Temple and Schur bounds for V₃Cr₂ as a ring of 5

Sites 1, 3, 4 are V⁴⁺ (s = 1/2); sites 2, 5 are Cr³⁺ (s = 3/2). H = Σ J Sᵢ·Sⱼ over 5 bonds (model values, cm⁻¹):
J = 120 on 3–4
J = 35 on 1–5
J = 30 on 1–2
J = 25 on 2–3
J = 20 on 4–5
Bound E(S), the lowest energy of total spin S, and find the ground state's spin.

Bounds are rounded outwards (lower ones down, upper ones up), and the squared elements w and the terms of Schur's sum are rounded up. Errors and differences come from the printed numbers.

With S(…) summing spins, H is H₀ = 30 S₁·S(2,5) + 120 S₃·S₄ plus V = 5 S₁·S₅ + 25 S₂·S₃ + 20 S₄·S₅. If S(2,5), S(1,2,5) and S(3,4) have spins a, b and c, H₀ has Kambe's levels ε = −15 a(a+1) + 15 b(b+1) + 60 c(c+1) − 101.25. Piece by piece,
  5 S₅·S(1,4) ≥ −5×1×(3/2 + 1) = −12.5
  25 S₂·S₃ ≥ −25×(1/2)×(3/2 + 1) = −31.25
  15 S₄·S₅ ≥ −15×(1/2)×(3/2 + 1) = −18.75
Pairs in several pieces get their full J: 15 + 5 = 20 on 4–5. So V ≥ −12.5 − 31.25 − 18.75 = −62.5.

By Weyl, a sector's nth level is at least its nth ε − 62.5; ρ is this bound for n = 2. Its first Kambe state has ⟨H⟩ = η ≥ E, where each bond of V adds J × projection factors × the dot product of the groups it joins. V's squared elements w to other states follow from 6j symbols, and only nonzero ones are listed. Temple gives E ≥ η − Σw/(ρ − η) if η < ρ. The Schur complement gives E ≥ L if L < ρ and Σ w/(ε − 62.5 − L) ≤ η − L.

S = 5/2, 7 multiplets: (a, b, c) = (3, 5/2, 0) at ε = −150, (2, 5/2, 0) at −60, (3, 5/2, 1) at −30, (2, 3/2, 1) at −15, …
  η = −150 + 5×(1/2)×(−2) + 0 + 0 = −155, and ρ = −122.5.
  To (2, 5/2, 0) at −60: w = 5²×7/16 < 10.94
  To (3, 5/2, 1) at −30: w = (25 − 20)²×5/7 < 17.86
  To (2, 3/2, 1) at −15: w = (25 + 20)²×7/40 < 354.4
  To (2, 5/2, 1) at 60: w = (25 + 20)²×1/80 < 25.32
  To (3, 7/2, 1) at 75: w = (25 − 20)²×1/28 < 0.8929
  Temple: E ≥ −155 − 409.4129/32.5 ≥ −167.60.
  Schur: L = −160.02 works, as 10.94/37.52 + 17.86/67.52 + 354.4/82.52 + 25.32/157.52 + 0.8929/172.52 ≤ 0.292 + 0.265 + 4.295 + 0.161 + 0.006 = 5.019 ≤ 5.02.

S = 3/2, 8 multiplets: (a, b, c) = (2, 3/2, 0) at ε = −135, (1, 3/2, 0) at −75, (3, 5/2, 1) at −30, (2, 3/2, 1) at −15, …
  η = −135 + 5×(1/2)×(−3/2) + 0 + 0 = −138.75, and ρ = −137.5.
  To (1, 3/2, 0) at −75: w = 5²×3/4 = 18.75
  To (3, 5/2, 1) at −30: w = (25 + 20)²×21/80 < 531.6
  To (2, 3/2, 1) at −15: w = (25 − 20)²×27/80 = 8.4375
  To (1, 1/2, 1) at 0: w = (25 + 20)²×1/4 = 506.25
  To (1, 3/2, 1) at 45: w = (25 + 20)²×1/20 = 101.25
  To (2, 5/2, 1) at 60: w = (25 − 20)²×3/80 = 0.9375
  Temple: E ≥ −138.75 − 1167.225/1.25 ≥ −1072.53, worse than Weyl's −197.5.
  Schur: L = −154.73 works, as 18.75/17.23 + 531.6/62.23 + 8.4375/77.23 + 506.25/92.23 + 101.25/137.23 + 0.9375/152.23 ≤ 1.089 + 8.543 + 0.11 + 5.489 + 0.738 + 0.007 = 15.976 ≤ 15.98.

S = 1/2, 6 multiplets: (a, b, c) = (1, 1/2, 0) at ε = −120, (0, 1/2, 0) at −90, (2, 3/2, 1) at −15, (1, 1/2, 1) at 0, …
  η = −120 + 5×(1/2)×(−1) + 0 + 0 = −122.5, and ρ = −152.5.
  To (0, 1/2, 0) at −90: w = 5²×15/16 < 23.44
  To (2, 3/2, 1) at −15: w = (25 + 20)²×1/2 = 1012.5
  To (1, 1/2, 1) at 0: w = (25 − 20)²×1/12 < 2.084
  To (0, 1/2, 1) at 30: w = (25 + 20)²×5/16 < 632.9
  To (1, 3/2, 1) at 45: w = (25 − 20)²×1/24 < 1.042
  Temple fails, as η ≥ ρ.
  Schur: L = −154.26 works, as 23.44/1.76 + 1012.5/76.76 + 2.084/91.76 + 632.9/121.76 + 1.042/136.76 ≤ 13.319 + 13.191 + 0.023 + 5.198 + 0.008 = 31.739 ≤ 31.76.

Diagonalization certifies −157.6260 ≤ E(5/2) ≤ −157.6259. Errors from that upper end, relative to η − E ≈ −155 + 157.6259 = 2.6259, with Schur and Ritz keeping the lowest Kambe states exactly:
  Weyl: ≥ −212.5 (2090%)
  Temple: ≥ −167.60 (380%)
  1 state: ≥ −160.02 (91%), ≤ −155 (100%)
  2 states: ≥ −159.86 (85%), ≤ −155.11 (95.8%)
  3 states: ≥ −159.81 (83%), ≤ −155.29 (89%)
  5 states: ≥ −157.658 (1.2%), ≤ −157.539 (3.3%)
  6 states: ≥ −157.6260 (<0.01%), ≤ −157.6258 (<0.01%)
Second-order perturbation theory, −155 − 10.94/90 − 17.86/120 − 354.4/135 − 25.32/210 − 0.8929/225 ≈ −158.02, is too low by 15% of η − E.

For other spins Weyl gives E(7/2) ≥ −107.5 from (3, 7/2, 0), E(9/2) ≥ 12.5 from (3, 7/2, 1). So S = 5/2 is lowest, by between −154.73 + 157.6259 = 2.8959 and −138.75 + 157.626 = 18.876 cm⁻¹.